Two strictly correlated electrons in a dot of 8 squares

In the continuous plane, the density ρ is constant on unit squares, listed with their lowest corners: A (0,0) 0.05, B (1,0) 0.05, C (2,0) 0.05, D (3,0) 0.05, E (2,1) 0.15, F (2,2) 0.35, G (2,3) 0.65, H (3,3) 0.65. Pairs at distance d repel with w = 1/d. V is the least mean repulsion of any plan, a joint distribution of the 2 positions with density ρ.

Bounds on V are rounded outwards (lower ones down, upper ones up). Gaps come from the printed numbers.

With ∫rρ = (5.55, 5.75) and ∫r²ρ ≈ 35.03, the mean d² of a pair is at most about 2(35.03 − 63.87/2) = 6.19, which would need a fixed centre of mass. As w is falling and convex in d², V ≥ 0.401.

A plan on cell centres becomes a continuous one, with the same distances, when all particles slide together across their cells. This one gives V ≤ 0.685:
probability | cells | d² | repulsion, rounded
0.05 | AG | 13 | 0.277
0.05 | BG | 10 | 0.316
0.05 | CG | 9 | 0.333
0.05 | DG | 10 | 0.316
0.15 | EG | 4 | 0.500
0.35 | FH | 2 | 0.707
0.3 | GH | 1 | 1.000

For a lower bound, take any plan and round each coordinate up or down at random, independently and without bias, to a mesh of spacing h. That adds a variance of h²/6 on average, so if w″ ≤ κ the repulsion rises by at most κh²/6 for each pair and axis, or κh²/3 in all. Lowering 1/d to (3c² − d²)/(2c³) for d < c makes κ = 2/c³. Whatever the plan, each cell's weight goes equally to its corners, giving node occupations m. So for any potential u on the nodes, the rounded plan costs at least the mesh bound, Σmu + min(repulsion − Σu), minimized over all their configurations. For h = 1 and c = 1.9, with an optimal u rounded:
y = 0, x = 0, 1, 2, 3, 4: m = 0.0125, 0.025, 0.025, 0.025, 0.0125; u = 0, 0.042, 0.081, 0.098, 0.081
y = 1, x = 0, 1, 2, 3, 4: m = 0.0125, 0.025, 0.0625, 0.0625, 0.0125; u = 0.042, 0.118, 0.174, 0.191, 0.174
y = 2, x = 2, 3: m = 0.125, 0.125; u = 0.305, 0.357
y = 3, x = 2, 3, 4: m = 0.25, 0.4125, 0.1625; u = 0.461, 0.554, 0.357
y = 4, x = 2, 3, 4: m = 0.1625, 0.325, 0.1625; u = 0.408, 0.461, 0.305
Rounded down, Σmu is 0.7852 and the minimum is −0.3188, with particles at (2, 2) and (3, 4).

Finer meshes, with upper bounds from sliding plans across cells of side h (the best of which stands for V in gap/V), give
h | nodes | c | mesh bound | κh²/3, rounded up | V ≥ | V ≤ | gap/V | time
1 | 18 | 1.9 | 0.466 | 0.098 | 0.368 | 0.685 | 58% | 0.01 s
1/2 | 51 | 1.7 | 0.516 | 0.034 | 0.482 | 0.576 | 17% | 0.02 s
1/3 | 100 | 1.6 | 0.530 | 0.019 | 0.511 | 0.558 | 8.6% | 0.04 s
1/4 | 165 | 1.6 | 0.5344 | 0.0102 | 0.5242 | 0.5512 | 4.9% | 0.07 s
1/6 | 343 | 1.5 | 0.5402 | 0.0055 | 0.5347 | 0.5474 | 2.3% | 0.2 s
1/8 | 585 | 1.5 | 0.5412 | 0.0031 | 0.5381 | 0.5462 | 1.5% | 0.5 s

Averages over the finest plan (uncertified):
one electron in | its partner's position | distance
A, around (0.5, 0.5) | (3.0, 3.1) | 3.6
B, around (1.5, 0.5) | (3.0, 3.2) | 3.2
C, around (2.5, 0.5) | (2.8, 3.4) | 2.9
D, around (3.5, 0.5) | (2.6, 3.3) | 3.0
E, around (2.5, 1.5) | (2.9, 3.6) | 2.2
F, around (2.5, 2.5) | (3.1, 3.7) | 1.7
G, around (2.5, 3.5) | (3.1, 2.3) | 2.0
H, around (3.5, 3.5) | (2.2, 2.8) | 1.8